Bound states of a waveguide junction with three leads

· ↑ ·
A B →
↓ · ·

The lettered columns are 2 and 2 wide, and the row is 1 high. Each arrow continues its row or column to infinity. With hard walls, bound the eigenvalues λₙ of −∇² below the continuum.

Bounds are rounded outwards (lower ones down, upper ones up).

The leads are 1 and 2 wide, so the continuum's edge is π²/4 = 2.467401. Cutting off the leads and separating these pieces, with Neumann conditions on all sides that aren't entirely wall, can only lower any level that lies below the edge:

piece | size | hard on | levels/π²
A | 2×1 | left, top | too high: (1/4)² + (1/2)² = 5/16
B | 2×1 | bottom | too high: 0 + (1/2)² = 1/4

No value is below 1/4, which already rules out such a level.

Cut each lead off. A hard wall at the cut raises the levels. A Robin wall with the coefficient κ = √(t − ε), where t is that lead's threshold, can only lower any level that lies below the energy ε. With ε at the edge, finite elements (Lehmann–Goerisch from below, Ritz from above) bracket the count:

lead kept, in widths | Robin levels ≥ | hard levels ≤ | count | time
0 | 3.722 | 10.49 | 0 | 0.4 s
1/2 | 2.907 | 4.394 | 0 | 0.3 s
3/2 | 2.594 | 2.987 | 0 | 0.4 s

So no level lies below the edge.